⁸⁶Mo in the p1/2–g9/2 shell model with pairing and quadrupole forces

⁸⁶Mo is modelled as four protons and six neutrons outside an inert ⁷⁶Sr core, in the finite basis of the orbits 1p1/2 and 0g9/2 at ε = 0 and 0.9 MeV. They interact only through isovector pairing of time-reversed states, with G = 0.25 MeV (so that a J = 0 pair in one orbit gains (j + ½)G), and the force −0.05 MeV·(r₁r₂/b²)² P₂(cos θ₁₂) between distinct nucleons, for oscillator orbitals of length b. Bound the ground-state energy E, the lowest of 27,234 levels.

Bounds are rounded outwards (lower ones down, upper ones up). Gaps come from the printed numbers.

Diagonal elements of the interaction V, in MeV:
p1/2–p1/2, J = 0, 1: −0.25, 0
p1/2–g9/2, J = 4, 5: 0, 0 (T = 0) and 0, 0 (T = 1)
g9/2–g9/2, J = 0…9: −1.62, −0.32, −0.24, −0.13, −0.01, 0.11, 0.18, 0.18, 0.07, −0.20
Between J = 0 pairs in p1/2, g9/2, V ≈ [−0.25, −0.56; −0.56, −1.62].

Average over all determinants of protons (p1/2)² (g9/2)², neutrons (p1/2)² (g9/2)⁴. Pair counts times means of the unrounded V, isospin 0 then 1, are 3·0 + 3·(−0.250) for p1/2–p1/2 and 4.4·(−0.033) + 10.6·0.013 for g9/2–g9/2, with a mean of 0 for the other 24 pairs. With Σε = 5.4, this centroid gives E ≤ 4.65.

H is the sum over 45 pairs of V + (ε₁ + ε₂)/9, whose lowest eigenvalues, with their (J, T), are at least −1.642 (0⁺, 1), −0.123 (1⁺, 0), −0.039 (2⁺, 1) and −0.026 (0⁺, 1). So E ≥ 45·(−1.642) ≥ −73.89. By Yang's bound one pair state holds at most 10·16/(2·24) = 10/3 pairs, so filling the multiplets gives E ≥ 10·(−1.642) + 10·(−0.123) + 25·(−0.039) ≥ −18.63.

Minimizing ⟨H⟩ over two-body density matrices that obey necessary conditions gives a lower bound. Coupled to good angular momentum, the matrix has 18 entries, with ⟨T²⟩ ≥ 2. D, Q and G require ⟨O†O⟩ ≥ 0 for O = aa, a†a† and a†a, and T1 and T2 require ⟨O†O + OO†⟩ ≥ 0 for a†a†a† and a†a†a, in blocks labelled by the rank, parity and isospin of O. Where a row's optimum clearly violates a block not yet imposed, one is named. The last row gives up isospin averaging, to fix exactly Z = 4 valence protons.
conditions | blocks, largest size | E ≥ | gap | violated eigenvalue | time
D | 14, 2 | −73.86 | 1430% | G(1⁺, 0): −3.4 | 8 ms
DQ | 28, 2 | −73.86 | 1430% | G(1⁺, 0): −3.4 | 20 ms
DG | 38, 2 | −2.15 | 33% | Q(1⁺, 0): −0.11 | 30 ms
DQG | 52, 2 | −2.15 | 33% | T2(5/2⁺, 1/2): −0.17 | 30 ms
+T1 | 93, 5 | −2.15 | 33% | T2(5/2⁺, 1/2): −0.17 | 60 ms
+T2 | 140, 16 | −0.73 | 4.9% | – | 0.1 s
+sharp Z | 156, 32 | −0.59 | 2.1% | – | 0.3 s
From above, Hartree–Fock (90 ms) gives 2.17 and diagonalization in the better parity sector (13,596 states, 0.5 s) gives −0.48. So −0.59 ≤ E ≤ −0.48 MeV, with the lower bound from the +sharp Z row, whose own certificate isn't printed. Gaps to that upper bound are shares of 5.13 MeV, the trial state's gain below the centroid.

In the trial state, the DQG certificate's squares make up its gap of 1.67 MeV (G 53%, D 47%, Q under 1%). Of its 24 G blocks, these matter most. Listed, from unrounded values, are the lowest eigenvalue at the DQ optimum, the MeV lost if the block is dropped, its squares' value in the trial state, and the main transitions in its leading square.
block | eigenvalue | loss | value | transitions
(1⁺, 0) | −3.44 | 1.1 | 0 | 100% g9/2→g9/2
(3⁺, 0) | −3.44 | 0.89 | 0.04 | 100% g9/2→g9/2
(7⁺, 0) | −3.44 | 0.83 | 0.09 | 100% g9/2→g9/2
(5⁻, 0) | −3.09 | 0.73 | 0.08 | 78% g9/2→p1/2, 22% p1/2→g9/2
(4⁻, 0) | −3.09 | 0.70 | 0.07 | 78% g9/2→p1/2, 22% p1/2→g9/2
(1⁺, 1) | −0.86 | 0.41 | 0.39 | 100% g9/2→g9/2
(0⁺, 1) | 1.39 | 0.40 | 0.15 | 99% g9/2→g9/2
(5⁺, 0) | −3.44 | 0.38 | 0.03 | 100% g9/2→g9/2

The orbits' occupations (uncertified), and the number of pairs in the fullest J = 0 isotriplet, with I the total spin:
optimum | p1/2 | g9/2 | pairs | ⟨I²⟩
DQ | 1.39 | 8.61 | 45.00 | −1713.1
DQG | 2.66 | 7.34 | 3.85 | 0.0
+T1 | 2.66 | 7.34 | 3.85 | 0.0
+T2 | 3.41 | 6.59 | 3.46 | 1.5
Hartree–Fock | 4.00 | 6.00 | 3.00 | 25.0
diagonalization | 3.49 | 6.51 | 3.54 | 0

With ⟨H⟩ ≤ −0.48 added, the last rung proves that the lowest state has, on average, 3.00 to 3.82 nucleons in p1/2 and 6.18 to 7.00 in g9/2. So p1/2 holds at least 0.18 fewer than the 4 of simple filling.